The one-dimensional soft-Coulomb model of [He–He–H]⁺

Four electrons on a continuous line repel by w(r) = 1/√(r² + 0.5625), in atomic units. Fixed nuclei of charges 2, 2 and 1 at x = −2.5, 0 and 2.5 attract each with v(x) = −2/√((x + 2.5)² + 0.5625) − 2/√(x² + 0.5625) − 1/√((x − 2.5)² + 0.5625). E is the lowest singlet, and E′ the lowest triplet. Nuclear repulsion is not included.

Bounds, including those on v, orbital energies and Onsager's cost, are rounded outwards (lower ones down, upper ones up). Gaps and the percentage recovered come from the printed numbers.

Cutting the line at ±10 with Neumann conditions can only lower E, and v ≥ −0.545 outside. With one, two, three or four electrons out there, their repulsion dropped and the rest bounded as below, the energy is at least −7.453 − 0.545 = −7.998, −5.735 − 2 × 0.545 = −6.825, −3.214 − 3 × 0.545 = −4.849 or −4 × 0.545 = −2.180. So a lower bound for |x| < 10 holds on the whole line, up to −7.998.

At the nuclei, v(−2.5) = −8/3 − 2/√6.8125 − 1/√25.5625 = −3.631, v(0) = −2/√6.8125 − 8/3 − 1/√6.8125 = −3.816 and v(2.5) = −2/√25.5625 − 2/√6.8125 − 4/3 = −2.495. Inside the cuts, orbitals 1 to 6 have energies of at least −3.214, −2.822, −2.169, −1.753, −1.303, −0.978. Dropping w gives E ≥ −2 × 3.214 − 2 × 2.822 = −12.072.

Onsager: w is positive definite, so the four electrons with countercharges 1.4, 1.4 and 0.7 at −2.5, 0 and 2.5 have energy ≥ 0, self-terms included. In place of their repulsion, v becomes −0.6/√((x + 2.5)² + 0.5625) − 0.6/√(x² + 0.5625) − 0.3/√((x − 2.5)² + 0.5625), at a cost of ½(4 + 1.4² + 1.4² + 0.7²)w(0) + 2.94w(2.5) + 0.98w(5) ≤ 6.927. The new levels inside the cuts give E ≥ −2 × 0.900 − 2 × 0.645 − 6.927 = −10.017, recovering 59% of w's effect (about 3.46).

A preliminary trial state gives E ≤ −8.6. Bazley's inequality w ≥ P[P(w + c)⁻¹P]⁻¹P − c holds for any projection P and shift c > 0. If P keeps the orbital products with energy under the cutoff −8.6 + 6c, all others stay at or above −8.6, and a finite matrix gives the bound. Projected singly, the pairs in the orbitals (1,1,2,2), even or odd under exchange, would trade means for harmonic means:
pair | number | ⟨w⟩ | 1/⟨1/(w + 0.02)⟩ − 0.02
(1,1) even | 1 | 0.815 | 0.667
(1,2) odd | 3 | 0.667 − 0.207 ≈ 0.460 | 0.406
(1,2) even | 1 | 0.667 + 0.207 ≈ 0.874 | 0.725
(2,2) even | 1 | 0.718 | 0.512
First order is about −12.072 + 0.815 + 3 × 0.460 + 0.874 + 0.718 ≈ −8.285. The cutoff −8.48 keeps 80 singlets and gives −8.650. The best trial state's main configurations in the first eight orbitals have these uncertified weights.
orbitals | energy | in that matrix's lowest state | in the best trial state
(1,1,2,2) | −2 × 3.214 − 2 × 2.822 = −12.072 | 0.6174 | 0.5974
(1,1,2,4) | −2 × 3.214 − 2.822 − 1.753 = −11.003 | 0.1263 | 0.1317
(1,1,2,3) | −2 × 3.214 − 2.822 − 2.169 = −11.419 | 0.1164 | 0.1251
(1,2,2,3) | −3.214 − 2 × 2.822 − 2.169 = −11.027 | 0.1127 | 0.1120
(1,1,3,3) | −2 × 3.214 − 2 × 2.169 = −10.766 | 0.0073 | 0.0077
(1,2,3,4) | −3.214 − 2.822 − 2.169 − 1.753 = −9.958 | 0.0033 | 0.0033
(1,1,2,6) | −2 × 3.214 − 2.822 − 0.978 = −10.228 | 0.0029 | 0.0032
all others | – | 0.0137 | 0.0196

Rayleigh–Ritz with walls at ±10 gives upper bounds, and gaps are relative to w's effect, 3.46.
c | cutoff | Neumann states | lower | upper | gap | time
0.02 | −8.48 | 80 | −8.650 | −8.608 | 1.2% | 50 ms
0.2 | −7.4 | 215 | −8.631 | −8.612 | 0.55% | 0.096 s
0.5 | −5.6 | 813 | −8.6202 | −8.6144 | 0.17% | 0.38 s
So −8.6202 ≤ E ≤ −8.6144. The trial state has ⟨Σw⟩ ≈ 3.04 and largest natural occupations 1.982, 1.912, 0.086, 0.015, with 1.789, 1.566 and 0.645 electrons nearest to x = −2.5, 0 and 2.5.

The same method encloses the other state.
state | bound without w (inside the cuts) | main orbitals and weight | lower | upper | minus E
lowest triplet | −11.419 | (1,1,2,3), 64% | −8.4284 | −8.4231 | [0.1860, 0.1971]

Moving the three nuclei gives:
spacings | nuclear repulsion | that plus E | E′ − E
1.5, 1.5 | 6w(1.5) + 2w(3) = 4.2245 | [−5.8461, −5.8383] | [0.3847, 0.4096]
2, 2 | 6w(2) + 2w(4) = 3.3004 | [−5.9565, −5.9500] | [0.2685, 0.2879]
2.5, 2.5 | 6w(2.5) + 2w(5) = 2.69436 | [−5.9259, −5.9200] | [0.1860, 0.1971]
3, 3 | 6w(3) + 2w(6) = 2.2710 | [−5.875, −5.863] | [0.1285, 0.1514]
4, 4 | 6w(4) + 2w(8) = 1.7232 | [−5.796, −5.782] | [0.087, 0.117]
So along this path the total has a local minimum between (1.5, 1.5) and (2.5, 2.5).